Casimir inequalities for a spin-(½, 3/2, ½) Heisenberg strip with three sites, one triangle and one square per cell

Each cell n ∈ ℤ has spins aₙ, bₙ and cₙ of lengths ½, 3/2 and ½ (ħ = 1), and

H = Σₙ [2 (aₙ·bₙ + bₙ·cₙ + cₙ·aₙ₊₁) + aₙ·cₙ + bₙ·bₙ₊₁].

Bound the ground-state energy per cell, e, in exact rationals by adding angular momenta.

Bounds and percentage ranges are rounded outwards (lower ends down, upper ends up). The gap and percentages come from the printed bounds.

Averaged over n, let x = ⟨aₙ·bₙ + bₙ·cₙ⟩/2, y = ⟨aₙ·cₙ⟩, z = ⟨bₙ·bₙ₊₁⟩ and u = ⟨cₙ·aₙ₊₁⟩, so that e = 4x + y + z + 2u. A block here is two groups of spins, with one coupling inside each and one between them. The pairs in a group of total length A add up to [A(A + 1) − Σs(s + 1)]/2, and groups of lengths A ≥ B have a scalar product in [−B(A + 1), AB]. A block's lowest level, averaged over its images under the lattice's symmetries, is a linear inequality on the means, and a linear program combines these.

Single bonds give x ≥ −5/4, y ≥ −3/4, z ≥ −15/4 and u ≥ −3/4, so e ≥ −5 − 3/4 − 15/4 − 3/2 = −11.

Blocks of three spins:
- (a₁ + b₁ + c₁)² ≥ 3/4 (spin ½ or more) puts its three pairs' sum at or above (3/4 − 2×3/4 − 15/4)/2, so 2x + y ≥ −9/4 (the last optimum had −13/4).
- c₁·(b₁ + a₂) ≥ −½×(2 + 1), so x + u ≥ −3/2 (was −2).
- b₂·(b₁ + b₃) ≥ −3/2×(3 + 1), so z ≥ −3 (was −15/4).
Then e = (2x + y) + 2(x + u) + z ≥ −9/4 − 3 − 3 = −33/4 = −8.25. An optimal point is x = −5/4, y = 1/4, z = −3, u = −1/4.

Blocks of up to four spins:
- With a₁ + c₁ of length 0 or 1, 2 b₁·(a₁ + c₁) + 5 a₁·c₁ is at least 0 − 15/4 = −15/4 or −5 + 5/4 = −15/4, so 4x + 5y ≥ −15/4.
- b₂·(b₁ + a₂ + b₃) ≥ −3/2×(7/2 + 1), so x + 2z ≥ −27/4 (was −29/4).
Then e = (7/12)(2x + y) + (1/12)(4x + 5y) + (1/2)(x + 2z) + 2(x + u) ≥ −21/16 − 5/16 − 27/8 − 3 = −8. An optimal point is x = −5/4, y = 1/4, z = −11/4, u = −1/4.

Blocks of five spins:
- b₂·(b₁ + a₂ + c₂ + b₃) ≥ −3/2×(4 + 1), so x + z ≥ −15/4 (was −4).
Then e = (1/6)(2x + y) + (1/6)(4x + 5y) + (x + z) + 2(x + u) ≥ −3/8 − 5/8 − 15/4 − 3 = −31/4 = −7.75. An optimal point is x = −5/4, y = 1/4, z = −5/2, u = −1/4. Such blocks of six gain nothing in x, y, z and u alone.

All two-group blocks of up to six among seven consecutive spins (ordered a₁, b₁, c₁, a₂, …), with 12 unknowns, stay at −31/4.

From above, take products of blocks in which two groups at full length are coupled to their least total spin. The projection theorem gives the moments, and a bond between blocks has their product. Periods of 1, 2 and 3 cells were searched.
- Single spins, repeated every two cells: point a₁, c₁, b₂ up and b₁, a₂, c₂ down. Then x = −3/4, y = 1/4, z = −9/4 and u = −1/4, so e ≤ −11/2 = −5.5.
- Pairs: nothing lower was found.
- Up to five spins, repeated every two cells: couple c₁ + b₂ (spin 2) with a₂ to total spin 3/2, pointing down, so that ⟨c₁·a₂⟩ = −3/8, ⟨a₂·b₂⟩ = −9/8, ⟨cᶻ₁⟩ = −9/20, ⟨bᶻ₂⟩ = −27/20 and ⟨aᶻ₂⟩ = 3/10; likewise c₂ + b₃ with a₃, pointing up. Then x = (−2×9/8 − 2×243/400)/4 = −693/800, y = 27/200, z = −729/400 and u = −3/8, so e ≤ −2361/400 = −5.9025.

Numerically, locally translation-invariant density matrices on 9 spins certify e ≥ −7.279 (2 s for the best cluster tried), and a matrix-product state of bond dimension 32 certifies e ≤ −7.078 (2 s). The gap between the rational bounds −31/4 and −2361/400 is 1.85, about 26% of |e| ≈ 7.078. By the numerical bounds, the rational lower bound's own error is 25 to 37% of that gap.

The matrix-product state has x = −1.061, y = 0.225, z = −2.339 and u = −0.360 (uncertified). Its excess over −31/4, which includes its own error, is the sum of each inequality's slack times its multiplier:

inequality | slack | multiplier | product
2x + y ≥ −9/4 | 0.353 | 1/6 | 0.059
4x + 5y ≥ −15/4 | 0.631 | 1/6 | 0.105
x + z ≥ −15/4 | 0.350 | 1 | 0.350
x + u ≥ −3/2 | 0.079 | 2 | 0.158

These products, from the rounded means, add up to 0.672.

With coupling J on the x and u bonds, e = 2Jx + y + z + Ju. Other blocks then matter too:
- c₁·(a₁ + a₂) ≥ −½×(1 + 1), so y + u ≥ −1.

J | optimal x, y, z, u | e ≥
0 to 2/7 | 0, −3/4, −3, −1/4 | −15/4 − (1/4)J
2/7 to 2/5 | −5/8, −1/4, −3, −3/4 | −13/4 − 2J
2/5 to 9/5 | −3/4, −3/20, −3, −3/4 | −63/20 − (9/4)J
9/5 to 4 | −5/4, 1/4, −5/2, −1/4 | −9/4 − (11/4)J